Handy–Bessis bounds for the potential −2/r inside a hard wall at r = 4 (three dimensions, ℓ = 2)

A particle in three dimensions has H = ½p² + V(r) inside a hard wall at r = 4, with V = −2/r and ħ = m = 1. Its angular momentum is ℓ = 2. Bound the lowest level of this sector, E₀.

Bounds, including derived ones, are rounded outwards (lower ones down, upper ones up). Widths and widening factors come from the printed numbers, and keep two significant digits.

The reduced radial function u obeys −0.5u″ + Uu = Eu, with U = 3r⁻² − 2r⁻¹, and vanishes at the origin like r³. The lowest state has no node, so μₜ = ∫rᵗ Gu dr, with G = r³, are the moments of a positive measure. For a test function Gh, (H − E)Gh = GR with
  R = −0.5h″ − 3r⁻¹h′ + (−2r⁻¹ − E)h.
At E = E₀, ∫GRu dr = −σh(4), where σ = 0.5r³ |u′| at r = 4. Taking h = rᵗ gives
  −Eμₜ − 2μₜ₋₁ − 0.5t(t + 5)μₜ₋₂ + σ·4ᵗ = 0
With μ₀ = 1, in terms of E and μ₁,
  σ = 0.8 − 0.6E + 0.4Eμ₁
  μ₋₁ = 0.4 − 0.8E + 0.2Eμ₁

Their Hankel matrix must be positive, also when weighted by 4r⁻¹ − 1. Where that fails, some h has R > 0 and is not negative at a wall, which the integral above forbids at E₀. At E = 0.1835,
  h = r⁴ − 22.5r³ + 198.04r² − 792.4r + 1184.97
  h′ = 4r³ − 67.5r² + 396.08r − 792.4
  h″ = 12r² − 135r + 396.08
  R = −0.1835r⁴ + 2.12875r³ − 9.34034r² + 19.3254r − 18.921995 + 7.26r⁻¹
R is positive for 0 < r < 4, with minimum 0.0026 at r ≈ 2.70. As h > 0 too, the local energy E + R/h exceeds E, and E₀ > 0.1835 (Barta).
At E = 0.185,
  h = −r⁴ + 22.9r³ − 204r² + 822.3r − 1234.797
  h′ = −4r³ + 68.7r² − 408r + 822.3
  h″ = −12r² + 137.4r − 408
  R = 0.185r⁴ − 2.2365r³ + 9.94r² − 18.9255r + 11.837445 + 2.694r⁻¹
R is positive for 0 < r < 4, with minimum 0.0031 at r ≈ 3.59. Here h(4) = 0.003, and h changes sign just inside the wall. Kept only where h < 0, so that hR < 0, the test function is a trial state of energy below E, so E₀ < 0.185.
The table has the best bounds found as more moments are used, each with an exactly checked h. Diagonalization guides the search for E. The interval's width is relative to the first excitation energy in this sector, E₁ − E₀ ≈ 1.35.

moments up to | matrix size | E₀ | width | seconds
r² | 2 | [−1.79, 0.34] | 1.6 | 0.05
r⁴ | 3 | [0.18373, 0.18473] | 7.4×10⁻⁴ | 0.06
r⁶ | 4 | [0.184223, 0.184262] | 2.9×10⁻⁵ | 0.05
r⁸ | 5 | [0.18423287, 0.18423304] | 1.3×10⁻⁷ | 0.06

With moments up to r⁴: leaving out the matrix weighted by 4r⁻¹ − 1 widens the interval to [0.05, 0.18473], by a factor of 130.

Let E* be the lowest level for ℓ = 3. With test functions r⁴ h, and now μₜ = ∫rᵗ r⁴ u dr and σ = 0.5r⁴ |u′| at r = 4,
  R = −0.5h″ − 4r⁻¹h′ + (−2r⁻¹ − E)h
  −Eμₜ − 2μₜ₋₁ − 0.5t(t + 7)μₜ₋₂ + σ·4ᵗ = 0
  σ = 1 − E + 0.5Eμ₁
  μ₋₁ = 0.5 − E + 0.25Eμ₁
At E = 0.743,
  h = −r⁴ − 600r³ + 8800r² − 42960r + 69697
  h′ = −4r³ − 1800r² + 17600r − 42960
  h″ = −12r² − 3600r + 17600
  R = 0.743r⁴ + 447.8r³ − 5316.4r² + 23319.28r − 45064.871 + 32446r⁻¹
R is positive for 0 < r < 4, with minimum 5.5 at r ≈ 3.37. Also h > 0, so E* > 0.743.
At E = 0.8,
  h = r⁴ − 8r³ − 16r² + 271r − 571.9
  h′ = 4r³ − 24r² − 32r + 271
  h″ = 12r² − 48r − 32
  R = −0.8r⁴ + 4.4r³ + 6.8r² − 64.8r + 59.52 + 59.8r⁻¹
R is positive for 0 < r < 4, with minimum 0.13 at r ≈ 2.87. Here h(4) = 0.1, and h changes sign just inside the wall, so E* < 0.8.
Moments up to r⁸ put E* in [0.7512975, 0.7513009], and E* − E₀ in [0.56706446, 0.56706803].